A screened interlayer exciton

For layers 3 apart with screening length r₀ = 3, the attraction is modelled as v = ∫₀^∞ e^(−t) dt/√(r² + 9 + 9t²). In excitonic units the relative motion in the continuum plane has H = −½∇² + V, with V = −v. Enclose E, the lowest level with angular momentum m = 2.

Bounds are rounded outwards (lower ones down, upper ones up), and coefficients so as to lower each tangent and raise the parabola. Gaps and percentages come from the printed numbers.

On radial functions, with measure r dr, H = −½(d²/dr² + (1/r)d/dr) + 2/r² + V. Near 0, v ≈ 0.2515, and far out v ≈ 1/r − 13.5/r³. Since V ≥ −1/r, the Coulomb level with no nodes, n = 5/2, gives E ≥ −1²/(2·2.5²) = −2/25. V is convex in 1/r, so it lies above its tangent at r = 8.6, −0.0207 − 0.702/r. Hence E ≥ −0.0207 − 0.702²/(2·2.5²) ≥ −0.0602. V is concave in r², so it lies below the parabola −0.1111 + 0.0002349r² that touches at r = 12. Its frequency is ω = √0.0004698, so E ≤ −0.1111 + 3ω ≤ −0.046.

The positive function ψ = r² (r + 2.2)^(0.726) exp(−0.3351r) has
  Hψ/ψ = V − 0.056146005 + 0.01275/r + 1.0682826/(r + 2.2) + 0.099462/(r + 2.2)².
Interval arithmetic shows that this exceeds −0.0574 everywhere, so by Barta's theorem E does too.
Some values, each from the unrounded v:
r | r·v | V | tangent | parabola | Hψ/ψ
0.3 | 0.0752 | −0.251 | −2.36 | −0.111 | 0.179
1 | 0.242 | −0.242 | −0.723 | −0.111 | 0.0580
3 | 0.583 | −0.194 | −0.255 | −0.109 | −0.0370
5 | 0.752 | −0.150 | −0.161 | −0.105 | −0.0537
8 | 0.866 | −0.108 | −0.108 | −0.0961 | −0.0571
10 | 0.904 | −0.0904 | −0.0909 | −0.0876 | −0.0571
20 | 0.970 | −0.0485 | −0.0558 | −0.0171 | −0.0557
30 | 0.986 | −0.0329 | −0.0441 | 0.100 | −0.0553
50 | 0.995 | −0.0199 | −0.0347 | 0.476 | −0.0553

Temple's E ≥ ⟨H⟩ − variance/(ρ − ⟨H⟩) needs a floor ρ under all but one level of m = 2. The tangent at r = 14, with n = 7/2, gives −0.00669 − 0.8509²/(2·3.5²) ≥ −0.03625. That is used as ρ. The trial φ = r² (1 + 0.35r)exp(−0.35r) has Hφ = r² (0.3675 − 0.0214375r)exp(−0.35r) + Vφ, so ⟨H⟩ ≈ 0.03675 − 0.09291 = −0.05616, the first term being kinetic, with variance 2.16e-6. Subtracting 2.16e-6/0.0199 gives E ≥ −0.05627.

Lehmann's and Ritz's bounds from r² (1 + αr)exp(−αr), with a geometric sequence of α chosen afresh in each row. The moments (uncertified) are Ritz's, and the variance is that of the mixture with the highest Temple bound. Gaps are relative to the binding at the best upper bound.
functions | first α | ratio | ⟨r⟩ | ⟨v⟩ | variance | lower | upper | gap/binding | seconds, given the α
1 | 0.35 | – | 10.8 | 0.0929 | 2.2e-6 | −0.05627 | −0.05615 | 0.0021 | 0.006
2 | 0.28 | 1.2 | 10.8 | 0.0925 | 1.5e-6 | −0.056229 | −0.056158 | 0.0013 | 0.008
3 | 0.33 | 1.3 | 10.8 | 0.0927 | 7.1e-8 | −0.0561685 | −0.0561650 | 6.2e-5 | 0.008
5 | 0.3 | 1.2 | 10.8 | 0.0927 | 3.6e-9 | −0.05616594 | −0.05616578 | 2.8e-6 | 0.01
8 | 0.3 | 1.2 | 10.8 | 0.0927 | 1.4e-11 | −0.05616579464 | −0.05616579397 | 1.2e-8 | 0.02

So −0.05616579464 ≤ E ≤ −0.05616579397. Half of the variance comes from r < 2.3 with one function, and from r < 14 with 8. Relative to the binding energy, the earlier lower bounds fall short of the best upper one by 42% (Coulomb), 7.2% (tangent) and 2.2% (Barta).

Some low levels:
m, level | tangent | parabola | lower | upper
0, 1 | −0.1893 | −0.1411 | −0.154788 | −0.154787
1, 1 | −0.1056 | −0.0791 | −0.093037 | −0.093036
0, 2 | −0.1056 | −0.046 | −0.067972 | −0.067971
2, 1 | −0.0602 | −0.046 | −0.056166 | −0.056165
1, 2 | −0.0602 | −0.0287 | −0.046992 | −0.046991
0, 3 | −0.0602 | −0.01925 | −0.037136 | −0.037135
So 2p lies at least 0.025 below 2s, with which 1/r makes it degenerate. The first two s levels' upper bounds give binding energies in the ratio 2.3, against 9 for 1/r.